The Ising ferromagnet in a field on a three-dimensional net with coordination 5 and 9, from its Lee–Yang zeros

The infinite net has sites A and B in each cell (r₁,r₂,r₃). The bonds are A–A(1,0,0), A–A(0,0,1), A–B, A–B(−1,0,0), A–B(0,0,−1), A–B(−1,−1,0), A–B(0,−1,−1) and their translates, where a bare letter means cell 0. Relative to all spins up, each bond of unlike spins has weight u = e^(−2βJ) = 3/4, and each down spin z = e^(−2βh) = 1/3. Bound p = lim (ln Z)/N per site.

Bounds are rounded outwards (lower ones down, upper ones up), and the table's gaps come from the printed numbers.

By Lee and Yang all zeros lie at z = e^(iθ), so p is the mean of g(x) = ½ ln(4/9 + (1/3)x) over x = 2 − 2cos θ in [0, 4], and g's derivatives alternate in sign. The cluster expansion p = Σ bₖzᵏ gives cₖ = ⟨cos kθ⟩ = −k bₖ, and then ⟨x⟩ = 2 − 2c₁, ⟨x²⟩ = 6 − 8c₁ + 2c₂, and so on.

A cell has one site of coordination 5 and one site of coordination 9, seven bonds, two triangles and seven four-rings. Expanding the density of down spins on Weitz's tree of self-avoiding walks gives, per cell of two sites:
2b₁ = u⁵ + u⁹, so c₁ ≈ −0.1562
2b₂ = −(1/2)u¹⁰ + 5u¹² − 5u¹⁴ + 2u¹⁶ − (5/2)u¹⁸, so c₂ ≈ −0.04709
2b₃ = (31/3)u¹⁵ − 23u¹⁷ + 39u¹⁹ − 59u²¹ + 39u²³ − 16u²⁵ + (31/3)u²⁷, so c₃ ≈ −0.05143
2b₄ = 10u¹⁸ − (129/4)u²⁰ + 170u²² − (941/2)u²⁴ + 650u²⁶ − (1377/2)u²⁸ + 616u³⁰ − 321u³² + 118u³⁴ − (209/4)u³⁶, so c₄ ≈ −0.03261
2b₅ = 5u²¹ + 19u²³ + (1481/5)u²⁵ − 1595u²⁷ + 3974u²⁹ − 7835u³¹ + 11471u³³ − 11521u³⁵ + 9192u³⁷ − 6108u³⁹ + 2679u⁴¹ − 872u⁴³ + (1476/5)u⁴⁵, so c₅ ≈ −0.03075
2b₆ = u²⁴ + 131u²⁶ + 158u²⁸ − (13717/6)u³⁰ + 10880u³² − (79721/2)u³⁴ + (279941/3)u³⁶ − (305069/2)u³⁸ + 199758u⁴⁰ − (1253971/6)u⁴² + 167154u⁴⁴ − (217593/2)u⁴⁶ + (176429/3)u⁴⁸ − 22463u⁵⁰ + 6520u⁵² − (10739/6)u⁵⁴, so c₆ ≈ −0.02483

For k = 0, 1, …, the moments mₖ = ⟨xᵏ⟩ begin 1, 606179/262144, then about 7.15539, 24.2237, 85.6146, 310.339. The means of (4 − x)xᵏ begin 442397/262144, then about 2.09417, 4.39788, 11.2800, 32.1195. These means, and the rules and series below, use the unrounded cₖ.

A Gauss, Radau or Lobatto rule replaces the spectrum by a few weighted nodes with the same moments up to order K, fixing none, one or both ends of x's range as nodes. The others are the roots of a polynomial that is orthogonal under the weight which vanishes at those ends. The rule integrates a Hermite interpolant of g, whose remainder has one sign, so rules with a node at 0 give lower bounds and the others upper bounds.
K = 1: Lobatto gives 0.4219 g(0) + 0.5781 g(4) ≈ −0.171 + 0.166, so p ≥ −0.005.
   Gauss gives g(2.312), so p ≤ 0.098.
K = 2: Radau gives 0.2527 g(0) + 0.7473 g(3.094) ≈ −0.1025 + 0.1454, so p ≥ 0.042.
   Radau gives 0.6117 g(1.241) + 0.3883 g(4) ≈ −0.047 + 0.112, so p ≤ 0.065.
K = 3: Lobatto gives 0.1726 g(0) + 0.5249 g(2.100) + 0.3025 g(4) ≈ −0.0700 + 0.0354 + 0.0870, so p ≥ 0.0524.
   Gauss, from the roots of x² − 4.2459x + 2.6628, gives 0.43025 g(0.76497) + 0.56975 g(3.4809) ≈ −0.07690 + 0.13474, so p ≤ 0.0579.
K = 4: Radau, from the roots of x² − 5.1183x + 5.3623, gives 0.12722 g(0) + 0.40022 g(1.4697) + 0.47256 g(3.6486) ≈ −0.0516 − 0.0136 + 0.1198, so p ≥ 0.0546.
   Radau, from the roots of x² − 3.236x + 1.410, gives 0.3256 g(0.5189) + 0.4321 g(2.717) + 0.2423 g(4) ≈ −0.0785 + 0.0649 + 0.0697, so p ≤ 0.0561.

Gaps are relative to the last row's midpoint, p ≈ 0.0554.
K | p ≥ | p ≤ | gap/p
5 | 0.05523 | 0.05563 | 0.72%
6 | 0.05538 | 0.05550 | 0.22%
7 | 0.055431 | 0.055464 | 0.060%
These rules and 7 exact moments took 4 s. Up to K = 1 the lower rules don't beat the trivial p ≥ 0. The cluster expansion begins with about 0.052065 + 0.0026159 + 0.00063493 + 0.00010065 ≈ 0.05542. Over a range of z, until the bounds grow wide, K = 7 gives:
z | p ≥ | p ≤
1/10 | 0.015872 | 0.015873
1/4 | 0.040825 | 0.040829
1/3 | 0.055431 | 0.055464
1/2 | 0.08651 | 0.08726
3/4 | 0.133 | 0.150

The magnetization is M = ⟨(8/9)/(4/9 + (1/3)x)⟩. That function's derivatives have the opposite signs, so the K = 7 rules swap sides and give 0.88021 ≤ M ≤ 0.88072. Using only |cₖ| ≤ 1 beyond order 7 would leave a gap of 5.4×10⁻⁵ in p, 1.6 times the one in the row K = 7.